The bottom of a frustrated band on an infinite decorated chain of three sites per cell

The operator cᵢ† puts a particle on site i. H is the sum of h over all shifts of the site numbers by multiples of 3. Enclose the lowest one-particle energy E₀ for
  (a) h = (c₁†c₂ + c₁†c₅ + c₂†c₃ − 2c₂†c₄ + h.c.) + 2c₁†c₁
  (b) h = (−2c₁†c₂ + c₁†c₅ − c₂†c₃ − 2c₂†c₄ + h.c.) + c₁†c₁ − c₃†c₃
  (c) h = (c₁†c₂ + c₁†c₅ + c₂†c₃ − 2c₂†c₄ + h.c.) + c₁†c₁
  (d) h = (2c₁†c₂ + 2c₁†c₅ + 2c₂†c₃ − c₂†c₄ + h.c.) + c₂†c₂ + 2c₃†c₃

Bounds are rounded outwards (lower ones down, upper ones up). Percentages come from the rounded numbers as printed.

(a) For amplitudes that gain a phase z = exp(ik) per cell, H becomes
  [2, 1 + z − 2z⁻¹, 0]
  [1 + z⁻¹ − 2z, 0, 1]
  [0, 1, 0]
Making every hopping negative can only lower E₀, as replacing ψ by |ψ| shows. The least ratio Hψ/ψ of any positive ψ is then a lower bound (Barta). With all hoppings negative and z = 1, (6, 8, 3) goes to (−20, −27, −8), so E₀ ≥ −27/8 ≥ −3.38.

With the true signs, and x = cos k in [−1, 1], the leading minors of H + 2.6 are
  4.6
  8x² + 2x + 1.96 ≥ 1.835, least at x = −0.125
  20.8x² + 5.2x + 0.496 ≥ 0.171, least at x = −0.125
The last is never negative and the others are positive, so by Sylvester's criterion E₀ ≥ −2.6. But det(H + 2.5) = 20x² + 5x − 1.375 is −1.675 at x = −0.1, so a level lies below −2.5.

Hence −2.6 ≤ E₀ ≤ −2.5, a gap of 3.2% of the upper bound's depth below the spectrum's mean (at 2/3). Numerically (uncertified) E₀ ≈ −2.5912, so the upper bound has 91% of the slack.

(b) Now H(z) is
  [1, −2 + z − 2z⁻¹, 0]
  [−2 + z⁻¹ − 2z, 0, −1]
  [0, −1, −1]
With all hoppings negative and z = 1, (7, 8, 3) goes to (−33, −38, −11), so E₀ ≥ −19/4 = −4.75.

With the true signs, the leading minors of H + 3.5 are
  4.5
  8x² − 4x + 2.75 ≥ 2.25, least at x = 0.25
  20x² − 10x + 2.375 ≥ 1.125, least at x = 0.25
So E₀ ≥ −3.5. But det(H + 3.4) = 19.2x² − 9.6x + 0.304 is −0.848 at x = 0.2, so a level lies below −3.4.

Hence −3.5 ≤ E₀ ≤ −3.4, a gap of 2.9% of the upper bound's depth below the spectrum's mean (at 0). Numerically E₀ ≈ −3.4456, so the lower bound has 54% of the slack.

(c) Now H(z) is
  [1, 1 + z − 2z⁻¹, 0]
  [1 + z⁻¹ − 2z, 0, 1]
  [0, 1, 0]
With all hoppings negative and z = 1, (6, 7, 2) goes to (−22, −26, −7), so E₀ ≥ −26/7 ≥ −3.72.

With the true signs, the leading minors of H + 3 are
  4
  8x² + 2x + 2 ≥ 1.875, least at x = −0.125
  24x² + 6x + 2 ≥ 1.625, least at x = −0.125
So E₀ ≥ −3. But det(H + 2.9) = 23.2x² + 5.8x − 0.101 is −0.449 at x = −0.1, so a level lies below −2.9.

Hence −3 ≤ E₀ ≤ −2.9, a gap of 3.1% of the upper bound's depth below the spectrum's mean (at 1/3). Numerically E₀ ≈ −2.9230, so the lower bound has 77% of the slack.

(d) Now H(z) is
  [0, 2 + 2z − z⁻¹, 0]
  [2 + 2z⁻¹ − z, 1, 2]
  [0, 2, 2]
With all hoppings negative and z = 1, (2, 2, 1) goes to (−10, −10, −2), so E₀ ≥ −5.

With the true signs, the leading minors of H + 3.6 are
  3.6
  8x² − 4x + 3.56 ≥ 3.06, least at x = 0.25
  44.8x² − 22.4x + 5.536 ≥ 2.736, least at x = 0.25
So E₀ ≥ −3.6. But det(H + 3.5) = 44x² − 22x + 1.125 is −1.515 at x = 0.2, so a level lies below −3.5.

Hence −3.6 ≤ E₀ ≤ −3.5, a gap of 2.2% of the upper bound's depth below the spectrum's mean (at 1). Numerically E₀ ≈ −3.5380, so the lower bound has 62% of the slack.